Counting the levels of a potential that changes its power

In the continuum in three dimensions, H = −∇² + V(r) (ħ = 1, mass ½), with V(r) = 4(1 + r²)^(3/4). For E = 25, 20 and 15, limit the number N(ℓ) of levels below E with angular momentum ℓ, and the total Σ(2ℓ + 1)N(ℓ).

Limits and their constants are rounded outwards to the digits shown (lower ones down, upper ones up), before being turned into whole counts. The tables' limits and the percentages come from the printed numbers.

In t = ln r, N(ℓ) counts the levels of −d²/dt² − q below −λ², where λ = ℓ + ½ and q = r²(E − V). At E = 25, q = 25r² − 4r²(1 + r²)^(3/4), which peaks at r ≈ 2.2 and vanishes at 3.24. As q ≤ 48.33 ≤ 7.5², only ℓ ≤ 6 can count (Hardy). Each nodal interval needs its own share of ∫q₊^p dt, where q₊ = max(q, 0) (Bargmann for p = 1, otherwise Glaser–Martin–Grosse–Thirring):
∫q₊ dt ≈ 50.317, times 1/2, gives N ≤ 25.16/λ
∫q₊² dt ≈ 1631.8, times 3/16, gives N ≤ 306.0/λ³
∫q₊⁴ dt ≈ 2623700, times 945/8192, gives N ≤ 302700/λ⁷
∫√q₊ dt ≈ 11.266, times 2/π, gives N ≤ 7.18, as V is monotonic (Calogero–Cohn)
Solvable wells in t, with y ∝ r^b, give both limits. Morse's c + A(2y − y²) has ⌈(√A − √(λ² − c))/|b| − ½⌉ levels. A negative count means none. Interval arithmetic proves:
(a) Aimed at ℓ = 0, y = (r/2.2)² allows q ≥ 47(2y − y²), so N ≥ ⌈2.927 − λ/2⌉.
(b) Aimed at ℓ = 0, y = (r/2.2)^(3/2) allows q ≤ 49(2y − y²), so N ≤ ⌈25/6 − 2λ/3⌉.
The table has the three integral limits that depend on λ, which are to be rounded down, and the lettered ones, which are to be rounded up. Then come the range that all the limits prove, Calogero and Cohn's included, and the true N from a validated node count.
ℓ | p=1 | p=2 | p=4 | (a) | (b) | proved | N
0 | 50.4 | 2450 | 38800000 | 2.67 | 3.84 | 3–4 | 3
1 | 16.8 | 90.7 | 17800 | 2.17 | 3.17 | 3–4 | 3
2 | 10.1 | 19.6 | 496 | 1.67 | 2.50 | 2–3 | 2
3 | 7.19 | 7.14 | 47.1 | 1.17 | 1.84 | 2 | 2
4 | 5.60 | 3.36 | 8.11 | 0.67 | 1.17 | 1–2 | 1
5 | 4.58 | 1.84 | 1.99 | 0.17 | 0.50 | 1 | 1
6 | 3.88 | 1.12 | 0.62 | −0.33 | −0.16 | 0 | 0
The total, 56, is bracketed by 3 + 9 + 10 + 14 + 9 + 11 = 56 and 4 + 12 + 15 + 14 + 18 + 11 = 74. For ℓ ≤ 6, Bargmann alone allows 325, and all the integrals 150. Numerically, as λ rises from ½, N drops at λ ≈ 2.15, 4.09 and 6.00. These have Σλ ≈ 12.24 and Σλ³ ≈ 294.4, which are 49% and 96% of their Lieb–Thirring limits, 25.16 and 306.0.

At E = 20, q = 4r²(5 − (1 + r²)^(3/4)), which peaks at r ≈ 1.9 and vanishes at 2.75. As q ≤ 26.78 ≤ 5.5², only ℓ ≤ 4 can count. The integrals are about 27.785, 499.00, 246150 and 8.3633, so N ≤ 13.90/λ, 93.57/λ³, 28400/λ⁷ and 5.33.
(a) Aimed at ℓ = 0, y = (r/1.9)² allows q ≥ 26(2y − y²), so N ≥ ⌈2.049 − λ/2⌉.
(b) Aimed at ℓ = 0, y = (r/1.9)^(3/2) allows q ≤ 27(2y − y²), so N ≤ ⌈2.965 − 2λ/3⌉.
ℓ | p=1 | p=2 | p=4 | (a) | (b) | proved | N
0 | 27.8 | 749 | 3640000 | 1.79 | 2.64 | 2–3 | 2
1 | 9.27 | 27.8 | 1670 | 1.29 | 1.97 | 2 | 2
2 | 5.56 | 5.99 | 46.6 | 0.79 | 1.30 | 1–2 | 1
3 | 3.98 | 2.19 | 4.42 | 0.29 | 0.64 | 1 | 1
4 | 3.09 | 1.03 | 0.77 | −0.21 | −0.03 | 0 | 0
The total, 20, is bracketed by 2 + 6 + 5 + 7 = 20 and 3 + 6 + 10 + 7 = 26.

At E = 15, q = 15r² − 4r²(1 + r²)^(3/4), which peaks at r ≈ 1.5 and vanishes at 2.20. As q ≤ 11.98 ≤ 3.5², only ℓ ≤ 2 can count. The integrals are about 12.369, 99.321, 9802.1 and 5.5720, so N ≤ 6.185/λ, 18.63/λ³, 1131/λ⁷ and 3.55.
(a) Aimed at ℓ = 0, y = (r/1.5)² allows q ≥ −0.11 + 12(2y − y²), so N ≥ ⌈1.232 − √(λ² + 0.11)/2⌉.
(b) Aimed at ℓ = 0, y = (r/1.5)^(3/2) allows q ≤ 12(2y − y²), so N ≤ ⌈1.810 − 2λ/3⌉.
ℓ | p=1 | p=2 | p=4 | (a) | (b) | proved | N
0 | 12.4 | 150 | 145000 | 0.93 | 1.48 | 1–2 | 2
1 | 4.13 | 5.52 | 66.2 | 0.46 | 0.81 | 1 | 1
2 | 2.48 | 1.20 | 1.86 | −0.03 | 0.15 | 0–1 | 1
The total, 10, is bracketed by 1 + 3 = 4 and 2 + 3 + 5 = 10.